Handy–Bessis bounds for the potential −2/r inside a hard wall at r = 2 (four dimensions, ℓ = 3)

A particle in four dimensions has H = p² + V(r) inside a hard wall at r = 2, with V = −2/r and ħ = 2m = 1. Its angular momentum is ℓ = 3. Bound the lowest level of this sector, E₀.

Bounds, including derived ones, are rounded outwards (lower ones down, upper ones up). Widths and widening factors come from the printed numbers.

The reduced radial function u obeys −u″ + Uu = Eu, with U = 15.75r⁻² − 2r⁻¹, and vanishes at the origin like r^(9/2). The lowest state has no node, so μₜ = ∫rᵗ Gu dr, with G = r^(9/2), are the moments of a positive measure. For a test function Gh, (H − E)Gh = GR with
  R = −h″ − 9r⁻¹h′ + (−2r⁻¹ − E)h.
At E = E₀, ∫GRu dr = −σh(2), where σ = r^(9/2) |u′| at r = 2. Taking h = rᵗ gives
  −Eμₜ − 2μₜ₋₁ − t(t + 8)μₜ₋₂ + σ·2ᵗ = 0
With μ₀ = 1, in terms of E and μ₁,
  σ = −0.8 + 1.8E − 0.4Eμ₁
  μ₋₁ = −0.4 + 0.4E − 0.2Eμ₁

Their Hankel matrix must be positive, also when weighted by 2r⁻¹ − 1. Where that fails, some h has R > 0 and is not negative at a wall, which the integral above forbids at E₀. At E = 12.8,
  h = −r⁴ + 5.5r³ − 6r² − 11.42r + 18.842
  h′ = −4r³ + 16.5r² − 12r − 11.42
  h″ = −12r² + 33r − 12
  R = 12.8r⁴ − 68.4r³ + 113.8r² − 23.324r − 98.3376 + 65.096r⁻¹
R is positive for 0 < r < 2, with minimum 0.016 at r ≈ 1.80. As h > 0 too, the local energy E + R/h exceeds E, and E₀ > 12.8 (Barta).
At E = 13.2,
  h = r⁴ − 6.1r³ + 10.5r² + 0.1r − 9.398
  h′ = 4r³ − 18.3r² + 21r + 0.1
  h″ = 12r² − 36.6r + 21
  R = −13.2r⁴ + 78.52r³ − 174.4r² + 178.98r − 86.1464 + 17.896r⁻¹
R is positive for 0 < r < 2, with minimum 0.029 at r ≈ 1.53. Here h(2) = 0.002, and h changes sign just inside the wall. Kept only where h < 0, so that hR < 0, the test function is a trial state of energy below E, so E₀ < 13.2.
The table has the best bounds found as more moments are used, each with an exactly checked h. Diagonalization guides the search for E. The interval's width is relative to the first excitation energy in this sector, E₁ − E₀ ≈ 15.9.

moments up to | matrix size | E₀ | width | seconds
r² | 2 | ≥ 11.6 | — | 0.02
r⁴ | 3 | [12.84, 13.10] | 0.016 | 0.03
r⁶ | 4 | [12.908, 12.9179] | 6.2×10⁻⁴ | 0.03
r⁸ | 5 | [12.91522, 12.91545] | 1.4×10⁻⁵ | 0.03
r¹⁰ | 6 | [12.9152830, 12.9152864] | 2.1×10⁻⁷ | 0.04

With moments up to r⁴: leaving out the matrix weighted by 2r⁻¹ − 1 widens the interval to [12.83, 16.0], by a factor of 12.

Let E* be the lowest level for ℓ = 4. With test functions r^(11/2) h, and now μₜ = ∫rᵗ r^(11/2) u dr and σ = r^(11/2) |u′| at r = 2,
  R = −h″ − 11r⁻¹h′ + (−2r⁻¹ − E)h
  −Eμₜ − 2μₜ₋₁ − t(t + 10)μₜ₋₂ + σ·2ᵗ = 0
  σ = (−4 + 11E − 2Eμ₁)/7
  μ₋₁ = (−2 + 2E − Eμ₁)/7
At E = 17.65,
  h = −r⁴ + 4r³ + 3.5r² − 31.38r + 32.761
  h′ = −4r³ + 12r² + 7r − 31.38
  h″ = −12r² + 24r + 7
  R = 17.65r⁴ − 68.6r³ − 13.775r² + 390.857r − 599.47165 + 279.658r⁻¹
R is positive for 0 < r < 2, with minimum 0.013 at r ≈ 1.81. Also h > 0, so E* > 17.65.
At E = 18.4,
  h = r⁴ − 6r³ + 10.5r² − 1.48r − 7.039
  h′ = 4r³ − 18r² + 21r − 1.48
  h″ = 12r² − 36r + 21
  R = −18.4r⁴ + 108.4r³ − 237.2r² + 240.232r − 119.5224 + 30.358r⁻¹
R is positive for 0 < r < 2, with minimum 0.0063 at r ≈ 1.58. Here h(2) = 0.001, and h changes sign just inside the wall, so E* < 18.4.
Moments up to r¹⁰ put E* in [17.818891, 17.8188986], and E* − E₀ in [4.9036046, 4.9036156].